Sturmian bounds for He₂H₆⁹⁺ as a staggered trigonal dumbbell

Nucleus 1 (charge 2) is at (0,0,0.8); nucleus 2 (charge 2) is at (0,0,−0.8); nuclei 3–5 (charge 1) are at height z = 1.6, 1.2 from the z axis, at azimuths 0°, 120° and 240°; nuclei 6–8 (charge 1) are at height z = −1.6, 1.2 from the z axis, at azimuths 60°, 180° and 300°. They are held fixed. An electron in ℝ³, at distances r₁, …, r₈ from them, has H = −½Δ − 2/r₁ − 2/r₂ − 1/r₃ − … − 1/r₈ in atomic units. We enclose its ground energy E.

Bounds are rounded outwards (lower ones down, upper ones up), and the ratios Mv/v up for E's lower bound and down for its upper one. Gaps and percentages of −E come from the printed bounds.

The point group D₃d makes the sites within {1,2} and {3–8} equivalent. The table gives the distances Rᵢⱼ, the potential of the other charges Zⱼ, and ⟨H⟩ (rounded up) in each nucleus's own 1s orbital. Distances, overlaps and matrices are shown rounded, but used unrounded.
site | to 1 | to 2 | to 3 | to 4 | to 5 | to 6 | to 7 | to 8 | Σ Zⱼ/Rᵢⱼ | 1s energy
1 | 0 | 1.6 | 1.44 | 1.44 | 1.44 | 2.68 | 2.68 | 2.68 | 4.45 | −6.41
3 | 1.44 | 2.68 | 0 | 2.08 | 2.08 | 3.42 | 4 | 3.42 | 3.93 | −4.17
Site 1 gives E ≤ −6.41, and merging all 10 units of charge gives E ≥ −50.

In the inner product of −½Δ + k²/2, k/rᵢ = Σₙ Pᵢₙ/n, where Pᵢₙ projects on the n² Sturmians of shell n about site i (hydrogen orbitals, all with exponent k). So H ≥ −k²/2 exactly when K = Σ ZᵢPᵢₙ/n is at most k (Birman–Schwinger). Past shell N, replacing 1/n by 1/(N+1) raises K and gives a lower bound on E, while replacing it by 0 gives an upper bound. As Σₙ Pᵢₙ = 1, either leaves a finite matrix.

For N = 1, K ≤ 5 + ½Σ ZᵢPᵢ₁, and that sum's nonzero eigenvalues are those of Mᵢⱼ = S(Rᵢⱼ)Zⱼ, with the overlap S(R) = (1+kR)e^(−kR). For a positive v, the top one lies between the least and greatest (Mv)ᵢ/vᵢ (Collatz–Wielandt). At k = 6.1, S(1.44) = 0.0015, S(1.6) = 0.00062 and the rest are under 0.0005. With v = 1 the greatest ratio is 2.006. So K ≤ 5 + 2.006/2 ≤ 6.1, and E ≥ −18.605.
For the upper bound, K ≥ Σ ZᵢPᵢ₁. At k = 2.3, S(1.44) = 0.157, S(1.6) = 0.118, S(2.08) = 0.049, S(2.68) = 0.015, S(3.42) = 0.0034 and S(4) = 0.0010. Here are M, with its columns summed over equivalent sites, and a v:
M | 1,2 | 3–8 | v | Mv/v
1 | 2.236 | 0.515 | 4 | 2.364
3 | 0.343 | 1.105 | 1 | 2.476
So K reaches 2.364 ≥ 2.3, and E ≤ −2.645.

More shells, with k tuned, give these bounds in interval arithmetic. Only functions invariant under D₃d are needed, as the ground state is positive.
N | functions | tail 10/(N+1) | lower | upper | gap/(−E) | time
1 | 2 | 5 | −18.1 | −2.7 | 231% | 40 ms
2 | 7 | 10/3 | −11.0 | −3.6 | 111% | 40 ms
3 | 16 | 5/2 | −8.27 | −4.69 | 54% | 40 ms
4 | 31 | 2 | −7.31 | −5.56 | 26% | 40 ms
6 | 83 | 10/7 | −6.82 | −6.36 | 6.9% | 50 ms
8 | 174 | 10/9 | −6.73 | −6.56 | 2.6% | 0.1 s
12 | 514 | 10/13 | −6.683 | −6.636 | 0.71% | 0.6 s
16 | 1137 | 10/17 | −6.674 | −6.652 | 0.33% | 3.4 s
19 | 1841 | 1/2 | −6.671 | −6.656 | 0.23% | 10 s
From N = 12 to 19 the gap falls like N^−2.5. The upper bound passes site 1's −6.41 by N = 8. An uncertified Ritz calculation in 398 Gaussians gives −6.665.

A cut only misprices the weight beyond it. Here, uncertified, are the N = 19 trial state's weights ⟨Pᵢₙ⟩ in percent, the Gaussians' ⟨1/rᵢ⟩ = −∂E/∂Zᵢ, and the same derivative of the N = 2 lower bound.
site | n=1 | 2 | 3 | 4 | 5 | 6 | n>6 | ⟨1/rᵢ⟩ | at N=2
1 | 37.1 | 19.3 | 14.1 | 14.9 | 8.4 | 2.4 | 3.8 | 1.36 | 3.08
3 | 0.6 | 3.9 | 14.4 | 25.2 | 20.8 | 12.1 | 23.0 | 0.525 | 1.54
So ⟨−½Δ⟩ ≈ −6.665 + 4×1.36 + 6×0.525 ≈ 1.9. Cutting only some sites from 12 shells to 2 drops the lower bound from −6.683 to −9.448 for {3–8} (42% of −E) and −7.136 for {1,2} (6.8%).